Certified correlations of the spin-½ Heisenberg ladder with staggered dimerization

Each cell n ∈ ℤ has spins aₙ and bₙ of length ½ (ħ = 1), and

H = Σₙ [bₙ·aₙ₊₁ + 0.5 aₙ·bₙ₊₁ + 0.25 aₙ·bₙ].

Bound the mean of O = bₙ·aₙ₊₁, averaged over n, in every ground state, and then other correlations.

Bounds, including those on probabilities, are rounded outwards (lower ones down, upper ones up). Widths and probabilities come from the printed bounds.

The spectrum of O runs from −0.75 to 0.25. A matrix-product state of bond dimension χ = 48 has energy at most U = −0.7867 per cell. A ground state of H is a trial state for H + tΣₙO, so if that operator's energy is at least L(t), then t⟨O⟩ ≥ L(t) − U.

For t = 2, that operator is the sum of the translates of

K = 0.02 b₁·a₂ + 2.98 b₂·a₃ + 0.5 a₁·b₂ − 0.02 a₁·b₁ + 0.27 a₂·b₂.

The sectors of K begin at −2.272 for total spin ½, −2.263 for 3/2 and 0.9375 for 5/2. So ⟨O⟩ ≥ (−2.272 + 0.7867)/2 ≥ −0.743.

For t = −0.5, take

K = 0.5 b₂·a₃ + 0.5 a₁·b₂ + 0.25 a₂·b₂.

The cluster also holds b₁, which this operator leaves free but the sectors count. The sectors of K begin at −(3 + 4√2)/16 ≈ −0.5411 for total spin ½, −(3 + 4√2)/16 ≈ −0.5411 for 3/2 and 0.3125 for 5/2. So ⟨O⟩ ≤ (−0.542 + 0.7867)/(−0.5) ≤ −0.489.

Averaged over translations, any state's density matrix on the consecutive sites a₁, b₁, a₂, b₂, a₃, b₃, a₄, b₄, a₅, b₅ (written a₁…b₅) has equal marginals on its first and last eight spins. Minimizing the energy over all such matrices, at round values of t picked with hindsight from the optimization below, gives:

t | L(t) | ⟨O⟩
−0.5 | −0.503 | ≤ −0.567
−0.2 | −0.6641 | ≤ −0.613
−0.1 | −0.7284 | ≤ −0.583
0.2 | −0.9349 | ≥ −0.741
0.5 | −1.151 | ≥ −0.729
1 | −1.518 | ≥ −0.732

With t optimized for each side, and shown rounded, the interval closes as follows. Each row rests on separate certificates, which are not printed. At infinite t, H drops out, which leaves a bound on O alone, such as an end of its spectrum. Widths are fractions of the operator's spectral range.

best cluster tried of each length, by L(0) | L(0) | best t (lower, upper) | ⟨O⟩ | width | time
a₁…b₂ | −1.134 | ∞, −1.023 | −0.75 to −0.389 | 36% | 0.05 s
a₁…a₃ | −0.828 | 2.1, −0.446 | −0.743 to −0.495 | 25% | 0.05 s
a₁…b₃ | −0.826 | 2.0, −0.42 | −0.743 to −0.508 | 24% | 0.06 s
a₁…a₄ | −0.82001 | 1.7, −0.409 | −0.742 to −0.527 | 22% | 0.1 s
a₁…b₄ | −0.82001 | 1.7, −0.409 | −0.742 to −0.527 | 22% | 0.2 s
a₁…a₅ | −0.7955 | 0.514, −0.225 | −0.728 to −0.613 | 12% | 0.3 s
a₁…b₅ | −0.7955 | 0.51, −0.225 | −0.728 to −0.613 | 12% | 1 s

Without any U, a₁…b₅ allows −0.75 to 0.25; with U = −0.437 (χ = 1), −0.75 to −0.048; with U = −0.752 (χ = 2), −0.75 to −0.506; with U = −0.767 (χ = 4), −0.747 to −0.546.

The same method bounds other means. The last two columns, from the density matrix that gives L(0) and from the trial state, are uncertified.

operator | spectral range | proved on a₁…b₅ | width | at L(0) | trial state
bₙ·aₙ₊₁ | 1 | −0.728 to −0.613 | 12% | −0.682 | −0.703
aₙ·bₙ₊₁ | 1 | −0.263 to −0.084 | 18% | −0.168 | −0.127
aₙ·bₙ | 1 | −0.205 to −0.020 | 19% | −0.119 | −0.081
aₙ·aₙ₊₁ | 1 | 0.018 to 0.158 | 14% | 0.101 | 0.072
bₙ·aₙ₊₂ | 1 | −0.180 to −0.014 | 17% | −0.103 | −0.075
aₙ·aₙ₊₂ | 1 | 0.073 to 0.177 | 10% | 0.129 | 0.104
aₙ·bₙ₊₂ | 1 | −0.205 to 0.019 | 22% | −0.139 | −0.029
bₙ·aₙ₊₃ | 1 | −0.205 to −0.072 | 13% | −0.139 | −0.115
aₙ·aₙ₊₃ | 1 | −0.019 to 0.176 | 20% | 0.129 | 0.031

These averages over n have consequences. The spins bₙ and aₙ₊₁ are entangled for at least some n, as −0.613 < −0.25, the limit for separable states, and form a singlet with mean probability 86.3 to 97.8%. The signs of ⟨aₙ·bₙ₊₂⟩ and ⟨aₙ·aₙ₊₃⟩ stay open.